Band minimum with Rashba spin–orbit coupling and a Zeeman term, in a centred rectangular lattice with plane group c2mm

A spin-½ particle in the infinite plane has H = p² + 0.8 p₁σy − 0.8 p₂σx + 0.4 σz + V, where p₁ and p₂ are the components of −i∇ along ∇x and across it (on the side of ∇y), and

V = 0.4 C₁ − 0.2 C₂
C₁ = cos x cos y
C₂ = cos 2y

The coordinates are the phases bᵢ·r of the conventional cell's reciprocal basis, so ∇² = ∂x² + 0.5∂y², with energies in units of ħ²b₁²/2m. Reciprocal vectors G = (h, j) have integer entries with h + j even, and |G|² = h² + 0.5j². Bound its least energy E₁ over all Bloch vectors.

Bounds are rounded outwards (lower ones down, upper ones up), and squared distances are rounded up. Percentages come from the printed numbers.

Term by term, V ≥ v = −(0.4×1 + 0.2×1) = −0.6. First bound E₀, the least energy of p² + V, whose eigenfunction is positive and so fully symmetric.

function | t = p² | mean square
f₁ = 1 | 0 | 1
f₂ = cos x cos y | 1.5 | 1/4
f₃ = cos 2y | 2 | 1/2
f₄ = cos 2x | 4 | 1/2
f₅ = cos x cos 3y | 5.5 | 1/4
f₆ = cos 2x cos 2y | 6 | 1/4

C₁f₁ = f₂
C₂f₁ = f₃
Vf₁ = 0.4 f₂ − 0.2 f₃
C₁f₂ = (1/4) f₁ + (1/4) f₃ + (1/4) f₄ + (1/4) f₆
C₂f₂ = (1/2) f₂ + (1/2) f₅
Vf₂ = 0.1 f₁ − 0.1 f₂ + 0.1 f₃ + 0.1 f₄ − 0.1 f₅ + 0.1 f₆

Orthogonal to f₁ and f₂, p² + V ≥ t + v ≥ 2 − 0.6 = 1.4. So E = −0.047 is a lower bound if the Schur complement of p² + V − E on f₁ and f₂ is nonnegative. Each other function lowers that by at most the product of its couplings over t + v − E, which leaves [[a, b], [b, c]], with
a = 0.047 − 0.02/1.447 ≥ 0.0331
c = 0.36175 − 0.005/1.447 − 0.005/3.447 − 0.0025/4.947 − 0.0025/5.447 ≥ 0.3558
|b| = |0.1 + 0.01/1.447| ≤ 0.107
As a > 0 and ac ≥ b², E₀ ≥ −0.047. From above, f₁ + u f₂ has energy (0.2 u + 0.35 u²)/(1 + 0.25 u²), and u = −0.28 gives E₀ ≤ −0.028. More functions give −0.0409 ≤ E₀ ≤ −0.0408.

Without V the least energy is min [p² − √(0.64 p² + 0.16)] = −0.4, so E₁ ≥ −1.000. Multiplying the minimizing spinor plane wave by that eigenfunction gives E₁ ≤ E₀ − 0.4 ≤ −0.440. Completing squares, H = (p₁ + 0.4σy)² + (p₂ − 0.4σx)² − 0.32 + 0.4σz + V. A gauge field, even a matrix one, can't bring the kinetic energy below that of the spinor's modulus, so this diamagnetic inequality gives E₁ ≥ E₀ − 0.32 − 0.4 ≥ −0.761. Or give a share s of p² to the spin terms and the rest to V, and add the two parts' least energies. These rows include the best of s = 0.1, 0.2, …, 0.9:

s | spin part ≥ | lattice part ≥ | E₁ ≥
0.4 | −0.500 | −0.072 | −0.572
0.6 | −0.417 | −0.111 | −0.528
0.8 | −0.400 | −0.207 | −0.607

V's symmetries, with the spin turned to match and time reversed for each reflection, leave 1/4 of the zone, a quadrilateral with corners Γ = (0, 0), (0, 1), (3/4, 0) and (1/4, 1). Keep 86 spinor waves, and use H ≥ p² − 0.8 |p| − 1 on the rest, with |p| ≥ |G| − max |k|, in a Schur complement at energy 0.6, to get a lower matrix. Cut the domain into cells, and let μ be the lower matrix's least eigenvalue at k, which is at most the lowest band there. For any point c, μ − |k − c|² is concave in k, so its least value at the corners bounds the whole cell. With rounded entries, eight triangles give E₁ ≥ −0.518:

corners | μ there | c | squared distance to c | least difference
Γ, (0, 1/2), (1/8, 1/2) | −0.458, −0.428, −0.424 | (0.05, 0.19) | 0.021, 0.051, 0.054 | −0.479
Γ, (1/4, 1/4), (1/8, 1/2) | −0.458, −0.438, −0.424 | (0.05, 0.19) | 0.021, 0.042, 0.054 | −0.480
Γ, (3/8, 0), (1/2, 1/2) | −0.458, −0.426, −0.382 | (0.2, 0.2) | 0.060, 0.051, 0.135 | −0.518
(0, 1/2), (0, 1), (1/8, 1/2) | −0.428, −0.337, −0.424 | (0.05, 0.57) | 0.005, 0.095, 0.009 | −0.433
(1/8, 1/2), (0, 1), (1/4, 1) | −0.424, −0.337, −0.339 | (0.13, 0.61) | 0.007, 0.093, 0.091 | −0.431
(1/8, 1/2), (1/2, 1/2), (1/4, 1) | −0.424, −0.382, −0.339 | (0.26, 0.55) | 0.020, 0.059, 0.102 | −0.444
(1/4, 1/4), (1/2, 1/2), (1/8, 1/2) | −0.438, −0.382, −0.424 | (0.26, 0.39) | 0.010, 0.064, 0.025 | −0.449
(3/8, 0), (3/4, 0), (1/2, 1/2) | −0.426, −0.339, −0.382 | (0.45, 0.16) | 0.019, 0.103, 0.061 | −0.445

Ritz's value at Γ gives E₁ ≤ −0.457625. The slack is the distance to the best upper bound, as a share of E₀ − E₁ ≈ 0.417. Now bisect the worst cell repeatedly, each half keeping its parent's bound if that is better. Here the corner values and distances aren't rounded.

method | E₁ ≥ | slack | time
diamagnetic | −0.761 | 73% | –
sharing, s = 0.6 | −0.528 | 17% | –
two triangles | −0.589 | 32% | 15 ms
eight triangles | −0.518 | 14% | 90 ms
30 triangles | −0.45796 | 0.080% | 0.4 s
120 triangles | −0.457626 | 0.00024% | 1.5 s

So −0.457626 ≤ E₁ ≤ −0.457625. The spin terms gain between 1.04 and 1.05 times what they do without V. At other couplings:

spin–orbit terms times | E₀ − E₁ | without V | a near-best k
0.5 | [0.403, 0.404] | 0.400 | (0, 0)
1 | [0.416, 0.417] | 0.400 | (0, 0)
1.5 | [0.549, 0.550] | 0.471 | (0.66, 0)